Density-matrix conditions for a 10-site piece of the triangular lattice in the Hubbard model

The sites, with one orbital each, lie on a triangular grid:

 1   2       3   4
   5   6   7       8
 9  10

The 13 nearest-neighbour bonds are 1–2, 3–4, 5–6–7, 9–10, 1–5, 2–5, 2–6, 3–7, 4–8, 5–9, 5–10 and 6–10. The Hamiltonian is H = −t Σ hᵢⱼ + Σ εᵢnᵢ + U Σ nᵢ↑nᵢ↓, where hᵢⱼ = Σσ (c†ᵢσ cⱼσ + h.c.) hops along a bond. Here t = 1 and U = 3, so energies are in units of t. The site energy εᵢ is −3 on site 8, and 0 elsewhere.

We bound E₀, the lowest energy of this finite lattice model with nine electrons and any spin, by minimizing ⟨H⟩ under conditions that every two-electron density matrix obeys. The dual solutions are verified in interval arithmetic.

Bounds are rounded outwards (lower ones down, upper ones up). Gaps, gains and their percentages come from the printed numbers.

The one-electron levels are −3.337, −3.284, −1.427, −1, −0.417, 0.447, 1, 1.375, 1.554 and 2.089, so nine free electrons leave an open shell, with one in the orbital at −0.417. The best determinant found gives E₀ ≤ −11.988 and a Lanczos vector of spin 1/2 over 52,920 determinants gives E₀ ≤ −12.903, a correlation energy of 0.915.

Averaged over spin rotations and the symmetry (1↔9, 2↔10), the one- and two-electron density matrices have 1526 distinct entries, which fix ⟨H⟩ and are tied by ⟨Σnᵢ⟩ = 9 and ⟨c†c(Σnᵢ − 9)⟩ = 0. Condition D asks for ⟨A†A⟩ ≥ 0 for every combination A of products cc, which gives blocks of 55 singlet and 45 triplet pairs. Alone, it lets all 36 electron pairs take the ground state of two electrons with the one-body terms divided by 8. That energy is at least −0.8277 for a singlet and −0.8277 for a triplet, so E₀ ≥ 36×(−0.8277) = −29.7972. This puts 4.72 electrons in one orbital.

Q does the same for c†c†, and G for c†c less a constant, with 100 charge and 100 spin operators. T1 and T2 ask for ⟨A†A + AA†⟩ ≥ 0 with A made of ccc or of c†cc, in which three-electron terms cancel. Here their terms lie on at most two sites or on one of the 19 connected triples. Symmetry splits the blocks further.

conditions | largest block | seconds | E₀ ≥ | gap/correlation energy
DQ | 39 | 1.7 | −14.620 | 188%
DG | 68 | 2.9 | −13.351 | 49%
DQG | 68 | 3.7 | −13.209 | 33%
DQG + T1 | 83 | 4.8 | −13.124 | 24%
DQG + T2 terms within a bond | 68 | 4.2 | −13.209 | 33%
DQG + T2 terms on any two sites | 188 | 6.5 | −13.133 | 25%
DQG + T1 + T2 | 257 | 12 | −13.022 | 13%

The optima found violate the missing conditions by these lowest eigenvalues, for A with a unit vector of coefficients over distinct products of spin orbitals.

optimum | Q (singlet, triplet) | G (charge, spin) | T1 (spin ½, 3/2) | T2 (spin ½, 3/2)
D | −3.5, −3.5 | −16, −17 | −3.5, −1.3 | −14, −14
DQ | imposed | −0.27, −0.31 | −0.085, −0.036 | −0.37, −0.31
DG | −0.073, −0.013 | imposed | −0.041, −0.0085 | −0.047, −0.017
DQG | imposed | imposed | −0.018, −0.0056 | −0.029, −0.017
DQG + T1 | imposed | imposed | imposed | −0.013, −0.011

A most violated T2 operator at the DQG optimum has 1%, 65% and 34% of its weight on one, two and three sites. Of the 0.187 that T1 and T2 gain together, T1 alone brings 45% and T2 within bonds 0%. Taking one block out of DQG lowers its unrounded bound by 0.289 for G's spin block, 0.171 for D's singlets, 0.133 for Q's singlets, 0.052 for G's charge block and 0.011 for D's triplets, and by under 0.001 for Q's triplets. Some of the uncertified optimal moments compare with the symmetry-averaged trial state's as follows.

moment | DQ | DQG | all five | trial state
⟨n₁⟩ | 0.856 | 0.855 | 0.851 | 0.850
⟨n₂⟩ | 0.836 | 0.823 | 0.819 | 0.820
⟨n₃⟩ | 0.900 | 0.896 | 0.898 | 0.896
⟨n₄⟩ | 0.814 | 0.723 | 0.723 | 0.716
⟨n₅⟩ | 0.754 | 0.725 | 0.705 | 0.699
⟨n₁↑n₁↓⟩ | 0.033 | 0.071 | 0.078 | 0.085
⟨n₂↑n₂↓⟩ | 0.033 | 0.078 | 0.086 | 0.093
⟨n₃↑n₃↓⟩ | 0.044 | 0.087 | 0.099 | 0.105
⟨n₄↑n₄↓⟩ | 0.019 | 0.055 | 0.061 | 0.064
⟨n₅↑n₅↓⟩ | 0.019 | 0.064 | 0.079 | 0.085
⟨h₁₂⟩ | 1.318 | 1.247 | 1.259 | 1.296
⟨h₁₅⟩ | 0.829 | 0.812 | 0.816 | 0.825
⟨h₂₅⟩ | 0.832 | 0.850 | 0.865 | 0.873
⟨h₂₆⟩ | 0.646 | 0.663 | 0.654 | 0.631
⟨h₃₄⟩ | 0.958 | 0.985 | 1.003 | 1.006
⟨S₁·S₂⟩ | −0.578 | −0.296 | −0.300 | −0.307
⟨S₁·S₅⟩ | −0.214 | −0.100 | −0.086 | −0.083
⟨S₂·S₅⟩ | −0.198 | −0.102 | −0.097 | −0.091
⟨S₂·S₆⟩ | −0.157 | −0.099 | −0.088 | −0.074
natural occupation 4 | 1.921 | 1.835 | 1.828 | 1.856
natural occupation 5 | 0.919 | 0.975 | 1.000 | 0.997
natural occupation 6 | 0.079 | 0.132 | 0.122 | 0.117

As the electron number N varies, the first three rungs give these lower bounds.

N | best determinant | trial spin | E₀ ≤ | DQ | DG | DQG | last gap/correlation energy
5 | −11.847 | 1/2 | −12.219 | −12.669 | −12.326 | −12.276 | 15%
6 | −12.495 | 1 | −12.931 | −13.620 | −13.091 | −13.043 | 26%
7 | −12.713 | 1/2 | −13.354 | −14.385 | −13.609 | −13.523 | 26%
8 | −12.533 | 0 | −13.504 | −14.912 | −13.763 | −13.676 | 18%
9 | −11.988 | 1/2 | −12.903 | −14.620 | −13.351 | −13.209 | 33%
10 | −10.949 | 0 | −11.943 | −13.753 | −12.371 | −12.244 | 30%
11 | −9.124 | 1/2 | −10.102 | −11.983 | −10.713 | −10.560 | 47%